Concavity in a coupling for atoms coupled to cavities on two tetrahedra that share a corner

The bonds ⟨ij⟩ are 1–2, 1–3, 1–4, 2–3, 2–4, 3–4, 4–5, 4–6, 4–7, 5–6, 5–7, 6–7. N bosonic excitations hop by −Σ t(bᵢ†bⱼ + bⱼ†bᵢ). On sites 1, 2, 3, 5, 6 and 7 a two-level atom holds at most one, at energy δ, and elsewhere a cavity holds any number, at energy 0. Bound the lowest eigenvalue E(δ) over the whole range given, and at its midpoint the ground-state mean O of dH/dδ, which is the number of excited atoms.
  (a) N = 3; t = 1; −1 ≤ δ ≤ 3
  (b) N = 3; t = 1; −7 ≤ δ ≤ −1
  (c) N = 3; t = 2 on 1–2, 1–3, 2–3, 5–6, 5–7, 6–7 and 3 elsewhere; −10 ≤ δ ≤ −6

Bounds are rounded outwards (lower ones down, upper ones up). Percentages come from the rounded numbers as printed.

(a) Use the symmetric wavefunction ψ of the N positions, labelled by the sites' occupations. A hop from a site with n bosons then carries a factor n. No off-diagonal element is positive, so by Perron–Frobenius some ground state is nonnegative and has every symmetry. Up to the site permutations (1 5 2 6 3 7) and (1 2), the amplitudes (with their weights) are ψ₁ on 1110000 (12), ψ₂ on 1101000 (36), ψ₃ on 1100100 (108), ψ₄ on 1002000 (18), ψ₅ on 1001100 (54), ψ₆ on 0003000 (1). The weight w counts the configurations that share an amplitude, times N!/Π nᵢ!. H is symmetric for the squared norm Σ wψ², and ⟨H⟩ = Σ wψ(Hψ)/Σ wψ². On the amplitudes, H acts as
  (Hψ)₁ = 3δψ₁ − 3ψ₂
  (Hψ)₂ = −ψ₁ + (−2 + 2δ)ψ₂ − 3ψ₃ − 2ψ₄
  (Hψ)₃ = −ψ₂ + (−4 + 3δ)ψ₃ − 2ψ₅
  (Hψ)₄ = −4ψ₂ + (−2 + δ)ψ₄ − 6ψ₅ − ψ₆
  (Hψ)₅ = −4ψ₃ − 2ψ₄ + (−4 + 2δ)ψ₅
  (Hψ)₆ = −18ψ₄

For any positive ψ, the lowest level is a weighted average of the entry-by-entry ratios Hψ/ψ, as the overlap of ψ with that nonnegative ground state shows. So the least ratio is a lower bound (Barta). Barta's bound at the two ends:
  at δ = −1, ψ = (7, 17, 16, 33, 25, 53) gives Hψ = (−72, −189, −179, −370, −280, −594) and E ≥ −370/33 ≥ −11.22
  at δ = 3, ψ = (2, 5, 2, 18, 6, 60) gives Hψ = (3, −24, −7, −98, −32, −324) and E ≥ −49/9 ≥ −5.45
A minimum of linear functions is concave, so in between E lies above the chord through these bounds: E ≥ −9.7775 + 1.4425δ.

The trial state (1, 2, 1, 6, 3, 14) gives
  E ≤ [−72 − 1440 − 1296 − 5616 − 4536 − 1512 + (36 + 288 + 324 + 648 + 972)δ]/(12 + 144 + 108 + 648 + 486 + 196) = (−14472 + 2268δ)/1594,
so −8.335 ≤ E(1) ≤ −7.65. The midpoint's ground state is a trial state at both ends, so E(midpoint ± s) ≤ E(midpoint) ± sO. Thus (−5.45 + 7.65)/2 ≤ O ≤ (−7.65 + 11.22)/2, or 1.100 ≤ O ≤ 1.785. Numerically (uncertified) E(1) ≈ −7.691 and O ≈ 1.459, so the range is 47% of |O|.

(b) Now
  (Hψ)₁ = 3δψ₁ − 3ψ₂
  (Hψ)₂ = −ψ₁ + (−2 + 2δ)ψ₂ − 3ψ₃ − 2ψ₄
  (Hψ)₃ = −ψ₂ + (−4 + 3δ)ψ₃ − 2ψ₅
  (Hψ)₄ = −4ψ₂ + (−2 + δ)ψ₄ − 6ψ₅ − ψ₆
  (Hψ)₅ = −4ψ₃ − 2ψ₄ + (−4 + 2δ)ψ₅
  (Hψ)₆ = −18ψ₄

Barta's bound at the two ends:
  at δ = −7, ψ = (10, 18, 50, 14, 27, 10) gives Hψ = (−264, −476, −1322, −370, −714, −252) and E ≥ −238/9 ≥ −26.45
  at δ = −1, ψ = (7, 17, 16, 33, 25, 53) gives Hψ = (−72, −189, −179, −370, −280, −594) and E ≥ −370/33 ≥ −11.22
The chord gives E ≥ −8.684 + 2.538δ, with its left end kept and its slope rounded down.

The trial state (4, 8, 14, 9, 12, 9) gives
  E ≤ [−1152 − 23040 − 133056 − 21222 − 79056 − 1458 + (576 + 4608 + 63504 + 1458 + 15552)δ]/(192 + 2304 + 21168 + 1458 + 7776 + 81) = (−258984 + 85698δ)/32979,
so −18.836 ≤ E(−4) ≤ −18.24. The ends then give (−11.22 + 18.24)/3 ≤ O ≤ (−18.24 + 26.45)/3, or 2.340 ≤ O ≤ 2.737. Numerically E(−4) ≈ −18.248 and O ≈ 2.603, so the range is 15% of |O|.

(c) Now
  (Hψ)₁ = 3δψ₁ − 9ψ₂
  (Hψ)₂ = −3ψ₁ + (−4 + 2δ)ψ₂ − 9ψ₃ − 6ψ₄
  (Hψ)₃ = −3ψ₂ + (−8 + 3δ)ψ₃ − 6ψ₅
  (Hψ)₄ = −12ψ₂ + (−4 + δ)ψ₄ − 18ψ₅ − 3ψ₆
  (Hψ)₅ = −12ψ₃ − 6ψ₄ + (−8 + 2δ)ψ₅
  (Hψ)₆ = −54ψ₄

Barta's bound at the two ends:
  at δ = −10, ψ = (16, 28, 39, 36, 38, 43) gives Hψ = (−732, −1287, −1794, −1653, −1748, −1944) and E ≥ −46
  at δ = −6, ψ = (12, 24, 25, 39, 32, 58) gives Hψ = (−432, −879, −914, −1428, −1174, −2106) and E ≥ −587/16 ≥ −36.69
The chord gives E ≥ −22.725 + 2.3275δ.

The trial state (4, 7, 8, 10, 9, 13) gives
  E ≤ [−3024 − 43344 − 120096 − 58500 − 110808 − 7020 + (576 + 3528 + 20736 + 1800 + 8748)δ]/(192 + 1764 + 6912 + 1800 + 4374 + 169) = (−342792 + 35388δ)/15211,
so −41.345 ≤ E(−8) ≤ −41.14. The ends then give (−36.69 + 41.14)/2 ≤ O ≤ (−41.14 + 46)/2, or 2.225 ≤ O ≤ 2.430. Numerically E(−8) ≈ −41.157 and O ≈ 2.349, so the range is 8.7% of |O|.